How low can the lattice energy of rigid-ion Y₂WO₆ be, over all crystal structures?

Ions are modelled as classical hard spheres with central point charges: Y³⁺ of radius 0.9 Å, W⁶⁺ of radius 0.6 Å and O²⁻ of radius 1.4 Å. Two ions that don't overlap have the energy Z_i Z_j/r, with r in Å, so the unit is e²/(4πε₀ Å), about 14.4 eV. The radii only define a model, which needn't reproduce a real compound. Bound E₀, the infimum of the Ewald energy per formula unit over all periodic arrangements with the composition Y₂WO₆, at any density and with any cell.

Bounds are rounded outwards (lower ones down, upper ones up), and the separate crystals' energies up. Gaps come from the printed bounds, as does the final percentage saved, which is rounded up.

Onsager spreads each charge over its ion's surface. By Newton's theorem no pair energy changes, and the total with the self-energies Z²/(2R) is a nonnegative field energy. So E₀ ≥ −(18/0.9 + 36/0.6 + 24/1.4)/2 ≈ −(20 + 60 + 17.1429)/2 ≥ −48.6. Shells of like sign may overlap, since that only lowers their repulsion. So the cations' shells can grow by δ if the anions' shrink by δ. The best δ solves 18/(0.9 + δ)² + 36/(0.6 + δ)² = 24/(1.4 − δ)², and δ = 0.57 gives E₀ ≥ −(18/1.47 + 36/1.17 + 24/0.83)/2 ≈ −(12.2449 + 30.7692 + 28.9157)/2 ≥ −35.97.

The contact distances are Y–Y 1.8, Y–W 1.5, Y–O 2.3, W–W 1.2, W–O 2, O–O 2.8, and the radius ratios are 0.64 and 0.43. Each structure type (or its antitype) below has its free parameters tuned within a range and is shrunk until ions touch. Only the nearest shells are listed.
type | O around Y | O around W | touching, to 0.5% | volume (Å³) | E, at most
K₂PtCl₆ | 12 at 2.91, 12 at 4.99 | 6 at 2.00, 24 at 4.63 | W–O | 139 | −26.23
The first is Fm-3m with a = 8.230, Y at (1/4, 1/4, 1/4), W at (0, 0, 0), O at (0.243, 0, 0). Separate crystals, Y₂O₃ (corundum type, −10.88) + WO₃ (ReO₃ type, −17.90), give −28.78, which is lower.
The K₂PtCl₆ type lies 9.74 above the better smearing bound. No shells overlap in it, so all of that is field energy.

More generally, replace each pair energy by a smooth h_ij(r) that is no larger beyond contact. If the matrix of Fourier transforms ĥ_ij(k) is positive semidefinite, the sum of h over all pairs and self-pairs is a sum of squares over k, so E₀ ≥ −[2h_YY(0) + h_WW(0) + 6h_OO(0)]/2. A semidefinite program takes h_ij as a Gaussian-smoothed pair energy plus a polynomial in r² times a Gaussian, and interval arithmetic verifies it. Its dual is the relaxed optimum, a set of neighbour shells (uncertified, and counted only above 0.02 neighbours) that no crystal need have. Gaps are relative to the best lattice energy found.
method | O touching Y | O touching W | h_YY(0), h_WW(0), h_OO(0) | lower bound | gap | seconds (per Gaussian width)
ionic radii | – | – | 10.000, 60.000, 2.857 | −48.6 | 69% | –
shifted radii | – | – | 6.122, 30.769, 4.819 | −35.97 | 25% | –
degree 3 | 3.87 | 11.9 | 4.854, 23.278, 4.938 | −31.31 | 8.8% | 0.09
degree 7 | 4.49 | 9.53 | 4.770, 22.733, 4.738 | −30.36 | 5.5% | 0.6
degree 15 | 4.49 | 9.4 | 4.767, 22.699, 4.725 | −30.30 | 5.3% | 1.3
degree 23 | 4.49 | 9.4 | 4.7665, 22.6988, 4.7245 | −30.29 | 5.2% | 2.2
So −30.29 ≤ E₀ ≤ −28.78.

nearest shells | relaxed optimum | K₂PtCl₆ type
Y around Y | 7.51 at 4.12, 10.1 at 6.36 | 6 at 4.12, 12 at 5.82
W around Y | 2.33 at 3.83, 2.28 at 6.05 | 4 at 3.56, 12 at 6.82
O around Y | 4.49 at 2.30, 10.4 at 4.08 | 12 at 2.91, 12 at 4.99
W around W | 10.1 at 3.54, 1.71 at 4.29 | 12 at 5.82, 6 at 8.23
O around W | 9.4 at 2.00, 26.2 at 3.77 | 6 at 2.00, 24 at 4.63
O around O | 12.1 at 2.80, 11.9 at 4.21 | 4 at 2.83, 4 at 2.99
Without the hard cores between like charges, the bound falls to −32.24, and the optimum has O–O pairs at 2.21.

So forming Y₂WO₆ from the separate crystals above can save at most 5.3% of their lattice energy.